Eight particles with a power-law potential: the lowest level of each permutation symmetry

Eight particles of equal mass move in the three-dimensional continuum at zero total momentum, with H = Σpᵢ²/2m + Σv(rᵢⱼ) over 28 pairs and v(r) = r³. Units are ħ = m = 1. Functions of their positions are sorted by Young diagrams, from the symmetric [8] to the antisymmetric [1,1,1,1,1,1,1,1]. Bound the bottom E of the spectrum for each diagram with at most four rows. Which orderings follow?

Bounds and ranges are rounded outwards (lower ends down, upper ends up). Gaps come from the printed numbers.

Pairs. At zero total momentum H is the sum over pairs of ap² + v with a = 2/8 (Hall–Post), so an even pair is above that operator's lowest even level, and an odd pair above its lowest odd one. These are at least 1.501 and 2.695. On average, even pairs outnumber odd ones by the diagram's content, Σ(column − row).
Stars. H is also half the sum, over each choice of a central particle, of the others moving independently around it in ap² + v with a = 1/7 (Lévy-Leblond). They must fill its levels as if each column of the diagram were one kind of fermion. Let Fₙ be the sum of the lowest n states; labels such as 1p count the levels within a partial wave. A column of length n then contributes [(8 − n)Fₙ + nFₙ₋₁]/2. The lowest states are at or above 1.073 (1s) and 1.926 (1p ×3).
diagram | content | even, odd pairs | pairs: E ≥
[8] | 28 | 28, 0 | 42.02
[7,1] | 20 | 24, 4 | 46.80
[6,2] | 14 | 21, 7 | 50.38
[6,1,1] | 12 | 20, 8 | 51.58
[5,3] | 10 | 19, 9 | 52.77
[5,2,1] | 7 | 17.5, 10.5 | 54.56
[5,1,1,1] | 4 | 16, 12 | 56.35
[4,4] | 8 | 18, 10 | 53.96
[4,3,1] | 4 | 16, 12 | 56.35
[4,2,2] | 2 | 15, 13 | 57.55
[4,2,1,1] | 0 | 14, 14 | 58.74
[3,3,2] | 0 | 14, 14 | 58.74
[3,3,1,1] | −2 | 13, 15 | 59.93
[3,2,2,1] | −4 | 12, 16 | 61.13
[2,2,2,2] | −8 | 10, 18 | 63.52
Stars beat pairs for none of these; for [2,2,2,2] they give 4 F₄ + 4 F₃ ≥ 47.10.

Upper bounds come from one determinant for each column, a product that has exactly that symmetry because the columns fill nested sets of oscillator orbitals, the lowest being exp(−r²/2s), filled in the order x, y, z, xx, xy, xz, yy, …. With Q quanta, their internal kinetic energy is (Q + 10.5)/2s, and their potential energy is a sum of Talmi integrals Iₖ, the means of v in the densities r²ᵏ exp(−r²/2s). As v is convex in r², any tangent α + λr² lies below it, and that solvable problem bounds E from the same side (envelope theory). The gap to the best lower bound is relative to the trial state's kinetic energy.
diagram | Q | ⟨V⟩ | s | E ≤ | envelope: E ≥ | gap
[8] | 0 | 28I₀ | 0.207 | 42.20 | 38.86 | 0.71%
[7,1] | 1 | 24I₀ + 4I₁ | 0.204 | 47.01 | 43.34 | 0.75%
[6,2] | 2 | (83/4)I₀ + (13/2)I₁ + (3/4)I₂ | 0.201 | 51.89 | 47.90 | 4.9%
[6,1,1] | 2 | 20I₀ + 8I₁ | 0.201 | 51.81 | 47.90 | 0.74%
[5,3] | 3 | (73/4)I₀ + (15/2)I₁ + (9/4)I₂ | 0.198 | 56.84 | 52.54 | 12%
[5,2,1] | 3 | 17I₀ + 10I₁ + I₂ | 0.198 | 56.70 | 52.54 | 6.3%
[5,1,1,1] | 3 | 16I₀ + 12I₁ | 0.199 | 56.59 | 52.54 | 0.71%
[4,4] | 4 | (33/2)I₀ + 7I₁ + (9/2)I₂ | 0.195 | 61.86 | 57.24 | 12%
[4,3,1] | 4 | (59/4)I₀ + (21/2)I₁ + (11/4)I₂ | 0.196 | 61.67 | 57.24 | 12%
[4,2,2] | 4 | 14I₀ + 12I₁ + 2I₂ | 0.196 | 61.59 | 57.24 | 11%
[4,2,1,1] | 4 | (53/4)I₀ + (27/2)I₁ + (5/4)I₂ | 0.196 | 61.50 | 57.24 | 7.5%
[3,3,2] | 5 | 12I₀ + 12I₁ + 4I₂ | 0.194 | 66.57 | 62.01 | 11%
[3,3,1,1] | 5 | (45/4)I₀ + (27/2)I₁ + (13/4)I₂ | 0.194 | 66.49 | 62.01 | 11%
[3,2,2,1] | 5 | (21/2)I₀ + 15I₁ + (5/2)I₂ | 0.195 | 66.41 | 62.01 | 11%
[2,2,2,2] | 6 | (31/4)I₀ + (33/2)I₁ + (15/4)I₂ | 0.193 | 71.30 | 66.84 | 10%

What follows. The bounds order 92 of the 105 pairs of diagrams, through chains of these steps: [8] is below [7,1]; [7,1] is below [6,2] and [6,1,1]; [6,2] and [6,1,1] are below [5,3], [5,2,1] and [5,1,1,1]; [5,3], [5,2,1] and [5,1,1,1] are below [4,4], [4,3,1], [4,2,2] and [4,2,1,1]; [4,4], [4,3,1], [4,2,2] and [4,2,1,1] are below [3,3,2], [3,3,1,1] and [3,2,2,1]; [3,3,2], [3,3,1,1] and [3,2,2,1] are below [2,2,2,2]. Among them are [6,1,1] < [5,3], [6,1,1] < [4,4] and [5,2,1] < [4,4], where neither diagram comes from the other by moving boxes downwards. The step from [8] to [7,1] costs between 4.60 and 4.99.